6 repelling beads joined by 11 springs

Classical beads a to f move in three dimensions. Each of the springs ab, ac, ad, bc, bd, be, bf, cd, de, df, ef has the energy r²/2, and each of the 15 pairs of beads adds 1/r², r being their distance. Springs can cross. Enclose the lowest energy E₀.

Bounds are rounded outwards (lower ones down, upper ones up) after allowing for numerical error, which can move even a round value, and energies in other dimensions are rounded up. Unless stated otherwise, gaps come from the printed bounds.

For any w > 0, 1/r² ≥ m(w) − wr²/2 with m = √(2w), and equality at w = 2/r⁴. Giving each pair a weight w leaves Σ m(w) plus a quadratic form in the positions, with the matrix Ω = L − L(w), where L is the springs' graph Laplacian and L(w) that of the weights. So Ω ⪰ 0 proves E₀ ≥ Σ m(w).

Equal weights. The degrees are 3, 5, 3, 5, 3, 3, and det(λ − L) = λ(λ − 2)(λ − 4)²(λ − 6)². Its lowest nonzero root, 2, must cover the eigenvalue 6w of L(w), so w = 0.3333 (rounded down) and E₀ ≥ 12.24.

Paths. There are 11, 4 pairs at graph distances D = 1, 2. Try w = c/D⁴. By Cauchy–Schwarz a pair's r² is at most D times the sum of r² along a shortest path, so it loads each spring there by c/D³, shared equally among such paths. The loads, divided by c, are
ab ad bc be bf cd de df: 1 + 1/8 = 1.125
ac bd ef: 1
Loads up to 1 keep Ω ⪰ 0, so c ≈ 0.8889. The unrounded c gives m ≈ 1.3333, 0.3333 and E₀ ≥ 15.99. Testing Ω directly allows almost no more.

Free weights. E is convex in the Gram matrix of the beads, so its minimum in 5 dimensions is easy to find, and its unrounded distances give the best w, here rounded down.
pairs | D | r | w | m | r in 3D
ab ad bc be bf cd de df | 1 | 1.258 | 0.798 | 1.26333 | 1.26
ac ef | 1 | 1.161 | 1.1 | 1.48324 | 1.15
bd | 1 | 1.093 | 1.4 | 1.67332 | 1.09
ae af ce cf | 2 | 2.112 | 0.1 | 0.44721 | 1.96–2.28
Ω has the diagonal 0.104, 0.408, 0.104, 0.408, 0.104, 0.104, and exact elimination finds only the positive pivots 0.104, 0.02, 0.004, 0.008, 0.002. So E₀ ≥ 16.535. Weights of 14 digits (<0.01 s) give 16.547, and with the best of 150 descents in 3D,
16.547 ≤ E₀ ≤ 16.569.

Relative to the upper bound, the gap is 26% with equal weights, 3.5% with paths and 0.13% with free weights. The relaxed optimum spans 4 dimensions (numerically), with Σx² = 3.79, 0.674, 0.674, 0.597 along its principal axes. The trial has Σx² = 3.85, 1.33, 0.594. Of the gap, from unrounded values, under 0.1% is the quadratic form Ω, and the tangents lose over 99.9%, led by the rows of ae (97.4%) and ac (1.7%). The best energies found in 1D (22.402) and in 2D (17.174) obey the same bound.